Stacking of close-packed layers, with J₁, J₂, J₃, J₄ and K

An infinite stack of close-packed layers has each layer in position A, B or C, unlike the one below. Let σᵢ = +1 if the step to layer i is A→B, B→C or C→A, and −1 otherwise. The energy is the sum over i of w = −J₁σᵢ₋₁σᵢ − J₂σᵢ₋₂σᵢ − J₃σᵢ₋₃σᵢ − J₄σᵢ₋₄σᵢ − Kσᵢ₋₅σᵢ₋₄σᵢ₋₁σᵢ. Bound the least energy per layer, E₀, over all sequences, for (J₁, J₂, J₃, J₄, K) = (−2, 1, −2, −2, −2), (8, −6, 4, −5, −2) and (−3, 4, 4, −3, −4).

Call a layer h if its two neighbours have the same position, and c otherwise. Then σ changes sign exactly at the h layers, so the letters fix every term. A sequence is a walk v → v′ on 16 states, the last four symbols, and w(x) is the cost of appending x. For any function u, u(v′) − u(v) telescopes, so E₀ ≥ min [w + u(v′) − u(v)] over all steps. Any cycle's mean cost is an upper bound, and the best u reaches the minimum mean cycle.

For (−2, 1, −2, −2, −2), no step is cheaper than appending h to cchh, so E₀ ≥ −2 − 1 − 2 − 2 − 2 = −9. Howard's policy iteration chooses one step p from each state, at first the cheapest. It keeps the best cycle, reroutes the states that miss it, and solves u(v) = w − (cycle mean) + u(v′) along p. The next round takes the steps of least w + u(v′). The table gives each round's p, after rerouting, and its u.

v | w(c) | w(h) | p₁ | u₁ | p₂ | u₂ | p₃ | u₃ | p₄ | u₄ | p₅ | u₅
cccc | 7 | −7 | h | −4/3 | h | −20/3 | h | −20/3 | h | −30/7 | h | −30/7
ccch | 1 | −1 | c | 10/3 | h | −2 | h | −2 | h | 0 | h | 0
cchc | −1 | 1 | c | 0 | c | 0 | c | 0 | h | 26/7 | h | 26/7
cchh | 9 | −9 | h | −2 | h | −10/3 | h | −10/3 | h | −12/7 | h | −12/7
chcc | 3 | −3 | h | −4/3 | h | −4/3 | h | −4/3 | h | 22/7 | h | 22/7
chch | 5 | −5 | c | 10/3 | c | 10/3 | h | −2 | h | 0 | h | 0
chhc | 3 | −3 | h | −4/3 | h | −4/3 | h | −4/3 | h | 30/7 | h | 26/7
chhh | 5 | −5 | h | 14/3 | h | 10/3 | h | 10/3 | h | 32/7 | h | 32/7
hccc | 3 | −3 | h | 8/3 | h | −8/3 | h | −8/3 | h | −2/7 | h | −2/7
hcch | −3 | 3 | c | −2/3 | c | −2/3 | c | −2/3 | c | 24/7 | c | 24/7
hchc | −5 | 5 | c | −4 | c | −4 | c | −4 | c | 6/7 | c | 6/7
hchh | 5 | −5 | c | 6 | h | 2/3 | h | 2/3 | h | 16/7 | h | 16/7
hhcc | −1 | 1 | h | 8/3 | h | 8/3 | c | −4/3 | c | 10/7 | c | 10/7
hhch | 1 | −1 | c | −2/3 | c | −2/3 | c | −2/3 | c | 32/7 | h | 4
hhhc | −1 | 1 | c | 4 | h | 8/3 | h | 8/3 | c | 22/7 | c | 22/7
hhhh | 1 | −1 | c | 22/3 | c | 6 | c | 6 | c | 48/7 | c | 48/7

Gaps are relative to the full range of the energy per layer, from the minimum to the maximum mean cycle, 68/7.
Round 1: repeating (chc) = 6H gives E₀ ≤ −7/3. A worst step, ccch → cchh, gives E₀ ≥ −1 − 2 − 10/3 = −19/3, a gap of 41%.
Round 2: repeating (chc) = 6H gives E₀ ≤ −7/3. The worst step, chch → hchh, gives E₀ ≥ −5 + 2/3 − 10/3 = −23/3, a gap of 55%.
Round 3: repeating (chc) = 6H gives E₀ ≤ −7/3. The worst step, hhhc → hhcc, gives E₀ ≥ −1 − 4/3 − 8/3 = −5, a gap of 27%.
Round 4: repeating (hhhccch) = 7H gives E₀ ≤ −19/7. The worst step, hhch → hchh, gives E₀ ≥ −1 + 16/7 − 32/7 = −23/7, a gap of 5.9%.
Round 5: repeating (hhhccch) = 7H gives E₀ ≤ −19/7. Take u = u₅. Then no excess Δ = w + u(v′) − u(v) + 19/7 is negative:

v | u | Δ(c) | Δ(h)
cccc | −30/7 | 68/7 | 0
ccch | 0 | 52/7 | 0
cchc | 26/7 | 8/7 | 0
cchh | −12/7 | 120/7 | 0
chcc | 22/7 | 16/7 | 0
chch | 0 | 60/7 | 0
chhc | 26/7 | 24/7 | 0
chhh | 32/7 | 44/7 | 0
hccc | −2/7 | 12/7 | 0
hcch | 24/7 | 0 | 4/7
hchc | 6/7 | 0 | 48/7
hchh | 16/7 | 64/7 | 0
hhcc | 10/7 | 0 | 40/7
hhch | 4 | 4/7 | 0
hhhc | 22/7 | 0 | 32/7
hhhh | 48/7 | 0 | 12/7

Δ vanishes along hhhh → hhhc → hhcc → hccc → ccch → cchh → chhh → hhhh, which repeats (ccchhhh), the polytype 7H with layers ABCABAB, so E₀ = (J₁ − 3J₂ + J₃ + J₄ + 5K)/7 = −19/7. No other cycle ties. A cheapest fault, …(ccchhhh) h (ccchhhh)…, pays 12/7 on hhhh → hhhh. Now vary J₄ alone. As E₀ is concave, certificates at the crossings and limits (not shown) prove the whole table.

a ground state | E₀ | range
(ccch) = 8H | 2 + J₄ | J₄ ≤ −13/2
(chhhh) = 15R | (3J₄ − 3)/5 | −13/2 ≤ J₄ ≤ −4
(ccchhhh) = 7H | (J₄ − 17)/7 | −4 ≤ J₄ ≤ −1/2
(h) = 2H | −3 − J₄ | J₄ ≥ −1/2

For (8, −6, 4, −5, −2), no step is cheaper than appending c to hhhh, so E₀ ≥ −8 − 6 − 4 − 5 − 2 = −25.

v | w(c) | w(h) | p₁ | u₁ | p₂ | u₂ | p₃ | u₃
cccc | 1 | −1 | h | 0 | h | 10/3 | h | 0
ccch | −13 | 13 | c | −22/5 | c | −4/3 | c | −24/5
cchc | −1 | 1 | c | 16/5 | h | 6 | h | 12/5
cchh | −11 | 11 | c | −58/5 | c | −16/3 | c | −46/5
chcc | −9 | 9 | c | −6/5 | c | 8/3 | c | −2/5
chch | −3 | 3 | c | 8/5 | h | −2/3 | h | −22/5
chhc | 9 | −9 | h | −6 | h | 0 | h | −4
chhh | −21 | 21 | c | −88/5 | c | −34/3 | c | −76/5
hccc | −3 | 3 | c | 12/5 | c | 6 | c | 14/5
hcch | −17 | 17 | c | −42/5 | c | −16/3 | c | −44/5
hchc | −5 | 5 | c | −4/5 | c | 10/3 | c | 2/5
hchh | −15 | 15 | c | −78/5 | c | −28/3 | c | −66/5
hhcc | −13 | 13 | c | −26/5 | c | −4/3 | c | −22/5
hhch | −7 | 7 | c | −12/5 | h | 10/3 | c | −4/5
hhhc | 5 | −5 | h | −2 | h | 4 | h | 0
hhhh | −25 | 25 | c | −108/5 | c | −46/3 | c | −96/5

Gaps are relative to the full range, 154/5.
Round 1: repeating (hcccc) = 10H gives E₀ ≤ −27/5. The worst step, chch → hchh, gives E₀ ≥ 3 − 78/5 − 8/5 = −71/5, a gap of 29%.
Round 2: repeating (hhc) = 9R gives E₀ ≤ −17/3. The worst step, hhch → hchc, gives E₀ ≥ −7 + 10/3 − 10/3 = −7, a gap of 4.3%.
Round 3: repeating (hchhchcccc) = 30R gives E₀ ≤ −29/5. Take u = u₃. Then no excess Δ = w + u(v′) − u(v) + 29/5 is negative:

v | u | Δ(c) | Δ(h)
cccc | 0 | 34/5 | 0
ccch | −24/5 | 0 | 72/5
cchc | 12/5 | 2 | 0
cchh | −46/5 | 0 | 54/5
chcc | −2/5 | 0 | 32/5
chch | −22/5 | 38/5 | 0
chhc | −4 | 72/5 | 0
chhh | −76/5 | 0 | 114/5
hccc | 14/5 | 0 | 6/5
hcch | −44/5 | 0 | 112/5
hchc | 2/5 | 0 | 6
hchh | −66/5 | 0 | 94/5
hhcc | −22/5 | 0 | 72/5
hhch | −4/5 | 0 | 2/5
hhhc | 0 | 32/5 | 0
hhhh | −96/5 | 0 | 154/5

Δ vanishes along hhch → hchc → chcc → hccc → cccc → ccch → cchc → chch → hchh → chhc → hhch, which repeats (cccchchhch), the polytype 30R with layers ABCABCBABACABCABACACBCABCACBCB, so E₀ = (J₂ + J₄ + 3K − J₁ − J₃)/5 = −29/5. No other cycle ties. A cheapest fault, …(cccchchhch) hch (cccchchhch)…, pays 2/5 on hhch → hchh. Now vary J₂ alone.

a ground state | E₀ | range
(ch) = 4H | 7 + J₂ | J₂ ≤ −20
(chchh) = 10H | (3J₂ − 5)/5 | −20 ≤ J₂ ≤ −10
(chh) = 9R | (J₂ − 11)/3 | −10 ≤ J₂ ≤ −7
(cccchchhch) = 30R | (J₂ − 23)/5 | −7 ≤ J₂ ≤ −5
(cccch) = 10H | (−33 − J₂)/5 | −5 ≤ J₂ ≤ 2
(c) = 3C | −5 − J₂ | J₂ ≥ 2

For (−3, 4, 4, −3, −4), no step is cheaper than appending h to chch, so E₀ ≥ −3 − 4 − 4 − 3 − 4 = −18.

v | w(c) | w(h) | p₁ | u₁ | p₂ | u₂ | p₃ | u₃ | p₄ | u₄
cccc | 2 | −2 | h | −54/5 | h | 0 | h | 0 | h | 0
ccch | 12 | −12 | h | −66/5 | h | −4 | h | −4 | h | −4
cchc | 4 | −4 | h | −54/5 | h | 8 | h | 0 | h | 0
cchh | 10 | −10 | h | −28/5 | h | 2 | h | 2 | h | 2
chcc | −4 | 4 | c | −12 | c | 2 | c | 2 | c | 2
chch | 18 | −18 | h | −56/5 | h | 6 | h | −2 | h | −2
chhc | 10 | −10 | h | −44/5 | c | 10 | c | 10 | h | 2
chhh | 4 | −4 | h | 0 | h | 6 | h | 6 | h | 6
hccc | −6 | 6 | c | −62/5 | c | 0 | c | 0 | c | 0
hcch | 4 | −4 | h | −26/5 | h | 4 | h | 4 | h | 4
hchc | −4 | 4 | c | −58/5 | c | 4 | c | 4 | c | 4
hchh | 2 | −2 | h | 12/5 | c | 18 | h | 10 | h | 10
hhcc | −12 | 12 | c | −20 | c | −6 | c | −6 | c | −6
hhch | 10 | −10 | h | −16/5 | h | 14 | h | 6 | h | 6
hhhc | 2 | −2 | h | −4/5 | c | 2 | c | 2 | c | 2
hhhh | −4 | 4 | c | −2/5 | c | 4 | c | 4 | c | 4

Gaps are relative to the full range, 17.
Round 1: repeating (hchhh) = 15R gives E₀ ≤ −22/5. The worst step, hhhc → hhcc, gives E₀ ≥ 2 − 20 + 4/5 = −86/5, a gap of 75%.
Round 2: repeating (hhhhcccc) = 24R gives E₀ ≤ −6. The worst step, hchh → chhh, gives E₀ ≥ −2 + 6 − 18 = −14, a gap of 47%.
Round 3: repeating (hhhhcccc) = 24R gives E₀ ≤ −6. The worst step, chhc → hhch, gives E₀ ≥ −10 + 6 − 10 = −14, a gap of 47%.
Round 4: repeating (hhhhcccc) = 24R gives E₀ ≤ −6. Take u = u₄. Then no excess Δ = w + u(v′) − u(v) + 6 is negative:

v | u | Δ(c) | Δ(h)
cccc | 0 | 8 | 0
ccch | −4 | 22 | 0
cchc | 0 | 12 | 0
cchh | 2 | 16 | 0
chcc | 2 | 0 | 12
chch | −2 | 30 | 0
chhc | 2 | 8 | 0
chhh | 6 | 6 | 0
hccc | 0 | 0 | 8
hcch | 4 | 6 | 0
hchc | 4 | 0 | 4
hchh | 10 | 0 | 0
hhcc | −6 | 0 | 28
hhch | 6 | 14 | 0
hhhc | 2 | 0 | 8
hhhh | 4 | 0 | 10

Δ vanishes along hchh → chhc → hhch → hchh, which repeats (chh), the polytype 9R with layers ABCBCACAB, so E₀ = (J₁ + J₂ − 3J₃ + J₄ + K)/3 = −6. The only other such cycle, (cccchhhh) = 24R, shares no state with it, so there is no residual entropy. Now vary J₂ alone.

a ground state | E₀ | range
(ch) = 4H | 7 + J₂ | J₂ ≤ −59/2
(chchh) = 10H | (3J₂ − 24)/5 | −59/2 ≤ J₂ ≤ −19/2
(chh) = 9R | (J₂ − 22)/3 | −19/2 ≤ J₂ ≤ 4
(cccchhhh) = 24R | (−8 − J₂)/2 | 4 ≤ J₂ ≤ 20
(c) = 3C | 6 − J₂ | J₂ ≥ 20